Anisotropic chiral Rabi model: bounds on ⟨σz⟩

A doublet (σz = ±1, σ₊ = σ₋† = |↑⟩⟨↓|) couples to untruncated oscillators a and b. In units of a's quantum,
H = a†a + 0.5b†b + 0.5σz + (aσ₊ + a†σ₋) + 0.4(b†σ₊ + bσ₋).
Enclose ⟨σz⟩ in the lowest of the states that H connects to |0,1,↓⟩ (no quanta in a, one in b).

Bounds are rounded outwards (lower ones down, upper ones up), and pivots are rounded down. Widths come from the printed numbers.

aσ₊ annihilates |0,1,↓⟩, and b†σ₊ and a†σ₋ alternately generate |0,1,↓⟩, |0,2,↑⟩, |1,2,↓⟩, |1,3,↑⟩, |2,3,↓⟩, …. In this chain d(n) = ⟨n|H|n⟩ and β(n) = ⟨n−1|H|n⟩², counting sites from 0.
|j,j+1,↓⟩: d(2j) = j + 0.5(j+1) − 0.5 = 1.5j, β(2j) = j.
|j,j+2,↑⟩: d(2j+1) = j + 0.5(j+2) + 0.5 = 1.5j + 1.5, β(2j+1) = 0.16(j+2).
Thus d = 0, 1.5, 1.5, 3, 3, 4.5, 4.5, 6, … and β = 0, 0.32, 1, 0.48, 2, 0.64, 3, 0.8, ….

The lowest state is a trial state for H + εσz, whose lowest level therefore obeys E(ε) ≤ E(0) + ε⟨σz⟩. So E(0) is needed from above, and E(±ε) from below. The state ψ = (100, −49, 31, −8, 3) has Σψ² = 13435 and Σdψ² = 3601.5 + 1441.5 + 192 + 27 = 5262, and the links subtract 2(4900√0.32 + 1519√1 + 248√0.48 + 24√2) ≥ 8993.2, so ⟨H⟩ ≤ (5262 − 8993.2)/13435 ≤ −0.2777. Its own value of σz, (−10000 + 2401 − 961 + 64 − 9)/13435 ≈ −0.633, is no bound.

For ε = 0.05, d(2j) = 1.5j − 0.05 and d(2j+1) = 1.5j + 1.55. For any weight q > 0, a link can lower the energy by at most qψ(n)² + (β/q)ψ(n−1)², by a completed square. So H ≥ diag R, with R(n) = d(n) − q(n) − β(n+1)/q(n+1) and q(0) = 0. The weights q(2j) = 1.25j and q(2j+1) = 0.8(j+2) give
R(2j) = 1.5j − 0.05 − 1.25j − 0.2 = 0.25j − 0.25,
R(2j+1) = 1.5j + 1.55 − 0.8(j+2) − 0.8 = 0.7j − 0.85.
Beyond site 4, R(n) ≥ R(6) = 0.5 ≥ x = −0.3106, so there the pivots of H − x, eliminated inwards by p(n) = d(n) − x − β(n+1)/p(n+1), are at least q(n). From q(5) = 3.2, rounding down:
p(4): 3.2606 − 0.64/3.2 → 3.0606
p(3): 3.3606 − 2/3.0606 → 2.7071
p(2): 1.7606 − 0.48/2.7071 → 1.5832
p(1): 1.8606 − 1/1.5832 → 1.2289
p(0): 0.2606 − 0.32/1.2289 → 0.0002
All are positive, so E(0.05) ≥ −0.3106.

For ε = −0.05, d(2j) = 1.5j + 0.05 and d(2j+1) = 1.5j + 1.45. The same q gives R(2j) = 0.25j − 0.15 and R(2j+1) = 0.7j − 0.95. Beyond site 4, R(n) ≥ R(5) = 0.45 ≥ x = −0.2475, and from q(5) = 3.2:
p(4): 3.2975 − 0.64/3.2 → 3.0975
p(3): 3.1975 − 2/3.0975 → 2.5518
p(2): 1.7975 − 0.48/2.5518 → 1.6093
p(1): 1.6975 − 1/1.6093 → 1.0761
p(0): 0.2975 − 0.32/1.0761 → 0.0001
So E(−0.05) ≥ −0.2475.

Hence ⟨σz⟩ ≥ (−0.3106 + 0.2777)/0.05 = −0.658 and ⟨σz⟩ ≤ (−0.2777 + 0.2475)/0.05 = −0.604. With more digits in the energies:
last site kept | ε | lower | upper | width/range of σz
2 | ±0.1 | −0.80 | 0.34 | 0.57
2 | ±0.01 | −1.91 | 0.64 | 1.3
2 | ±0.001 | −13.4 | 12.1 | 13
4 | ±0.1 | −0.668 | −0.589 | 0.040
4 | ±0.01 | −0.654 | −0.608 | 0.023
4 | ±0.001 | −0.83 | −0.43 | 0.20
9 | ±0.1 | −0.666 | −0.591 | 0.038
9 | ±0.01 | −0.6347 | −0.6272 | 0.0038
9 | ±0.001 | −0.63138 | −0.63062 | 3.8e-4

The curvature −E″(0) ≈ 0.74 adds about 0.74|ε| to the width at small ε, while errors in the energies are divided by |ε|. From the row with last site 9 and ε = ±0.001, −0.63138 ≤ ⟨σz⟩ ≤ −0.63062.